An electron in a hard sphere with a square-planar field, an electric field and a magnetic field

In atomic units and without spin, H = ½(p + A)² + 10(x⁴ − 6x²y² + y⁴) + 20z, with A = 2(−y, x, 0), in the continuum ball r < 1, with ψ = 0 at its wall. Enclose E, the lowest level with L_z ≡ 0 mod 4. Levels are counted within that sector.

Bounds are rounded outwards (lower ones and floors down, upper ones up). Gaps come from the printed numbers.

Split off U = 10(x⁴ − 6x²y² + y⁴) + 20z + 2(x² + y²), which is at least −10 − 20 = −30 in the ball. The rest, including 2L_z, separates, and local energies bound its first levels:
level | orbital (m) | at least | with U = −30
1 | 1s | 4.93 | −25.07
2 | 2p (0) | 10.09 | −19.91
3 | 3d (0) | 16.60 | −13.40
4 | 2s | 19.73 | −10.27
5 | 4f (0) | 24.41 | −5.59
6 | 5g (−4) | 25.47 | −4.53
7 | 3p (0) | 29.83 | −0.17
8 | 5g (0) | 33.47 | 3.47
9 | 6h (−4) | 35.76 | 5.76
10 | 4d (0) | 41.35 | 11.35
11 | 5g (4) | 41.47 | 11.47
12 | 6h (0) | 43.76 | 13.76

Try f = (1 − r)Y(0, 0), where Y(ℓ, m) are normalized spherical harmonics with Condon–Shortley signs.
  (x⁴ − 6x²y² + y⁴)Y(0, 0) = r⁴[(4√70/105)Y(4, 4) + (4√70/105)Y(4, −4)], and ⟨r⁴⟩ = 5/42.
  zY(0, 0) = r[(√3/3)Y(1, 0)], and ⟨r⟩ = 1/2.
  (x² + y²)Y(0, 0) = r²[(2/3)Y(0, 0) − (2√5/15)Y(2, 0)], and ⟨r²⟩ = 2/7.
With ⟨½p²⟩ = 5, E ≤ 5 + 8/21 ≤ 5.39, and the variance is 44.10. Temple's bound E ≥ ⟨H⟩ − variance/(ρ − ⟨H⟩) needs a floor ρ under level 2 but above ⟨H⟩, and −19.91 is too low.

To raise it, replace U by sU − 30(1 − s), so that every level rises with s. A floor ρ for one level then stays valid at larger s. There, each negative root of (H − ρ)v = μ(H − ρ)²v in a basis gives a floor ρ + 1/μ for one of the levels below (Lehmann). With 263 polynomials, and each s chosen beforehand from their Ritz values:
s | floor used | new floors, from level 1 | seconds, given the matrices
0.05 | 13.76 for level 12 | −23.57, −18.40, −11.88, −8.75, −4.07, −2.98, 1.35, 5.00, 7.30, 12.87, 13.02 | 0.02
0.2 | 12.87 for level 10 | −19.28, −13.86, −7.32, −4.25, 0.50, 1.59, 5.88, 9.58, 11.90 | 0.02
0.25 | 11.90 for level 9 | −17.92, −12.35, −5.81, −2.77, 2.02, 3.10, 7.39, 11.10 | 0.02
0.35 | 11.10 for level 8 | −15.29, −9.36, −2.79, 0.16, 5.06, 6.09, 10.41 | 0.02
0.45 | 10.41 for level 7 | −12.76, −6.40, 0.21, 3.07, 8.10, 9.04 | 0.02
0.6 | 8.10 for level 5 | −9.13, −2.04, 4.66, 7.40 | 0.02
0.65 | 7.40 for level 4 | −7.96, −0.62, 6.13 | 0.03
0.85 | 6.13 for level 3 | −3.42, 4.96 | 0.03
With ρ = 4.96 as the floor for level 2, the single function f still gives nothing. Four orthogonal functions, each normalized, do better:
function | row of H | row of H² | coefficient
(1 − r)Y(0, 0) | 5.38, 0.25, 6.17, −0.21 | 73.06, 33.60, 101.33, 34.92 | 10
(1 − r)(r − 1/2)Y(0, 0) | 0.25, 21.44, 4.08, −0.22 | 33.60, 696.71, 147.24, 31.69 | 1
r(1 − r)Y(1, 0) | 6.17, 4.08, 10.83, 6.67 | 101.33, 147.24, 248.62, 201.94 | −6
r²(1 − r)Y(2, 0) | −0.21, −0.22, 6.67, 18.48 | 34.92, 31.69, 201.94, 582.73 | 1
That mixture has ⟨H⟩ ≈ 98.76/138 ≈ 0.72, ⟨H²⟩ ≈ 2619.78/138 ≈ 18.98 and variance 18.5, so −3.7 ≤ E ≤ 0.8.

Lehmann's lower bound is Temple's for the best mixture. Here it and Ritz's upper bound use polynomials in r, x, y and z that vanish at the wall, and Δ ≈ 9.15 is the distance to level 2.
degree | functions | Lehmann from 4.96 | Ritz | gap/Δ | seconds, given the matrices
1 | 1 | no bound | 5.39 | – | 0.004
2 | 3 | −5.2 | 1.2 | 0.70 | 0.004
3 | 6 | −1.9 | 0.2 | 0.23 | 0.004
4 | 10 | −0.55 | −0.09 | 0.050 | 0.004
5 | 17 | −0.237 | −0.141 | 0.010 | 0.004
7 | 40 | −0.1530 | −0.1487 | 4.7e-4 | 0.006
9 | 77 | −0.14911 | −0.14897 | 1.5e-5 | 0.008
11 | 134 | −0.1489831 | −0.1489797 | 3.7e-7 | 0.02
The first floor, −19.91, is below E itself.

The best function has ⟨x⁴ − 6x²y² + y⁴⟩ ≈ −0.00173 (f has 0), ⟨z⟩ ≈ −0.439 (f has 0) and ⟨x² + y²⟩ ≈ 0.142 (f has 0.190), and its largest weights are 0.5194 on Y(0, 0), 0.3921 on Y(1, 0), 0.0798 on Y(2, 0), 0.0079 on Y(3, 0) and 4.7e-4 on Y(4, 0) (uncertified).

Scaling the applied fields:
factor | steps in s | level 2's floor before | after | lower | upper
0.1 | 1 | 7.09 | 10.09 | 4.8660 | 4.8661
0.3 | 2 | 1.09 | 9.64 | 4.3410 | 4.3411
0.7 | 7 | −10.91 | 9.72 | 2.1345 | 2.1346
1 | 8 | −19.91 | 4.96 | −0.1490 | −0.1489
At factor 1.3 no bound was found.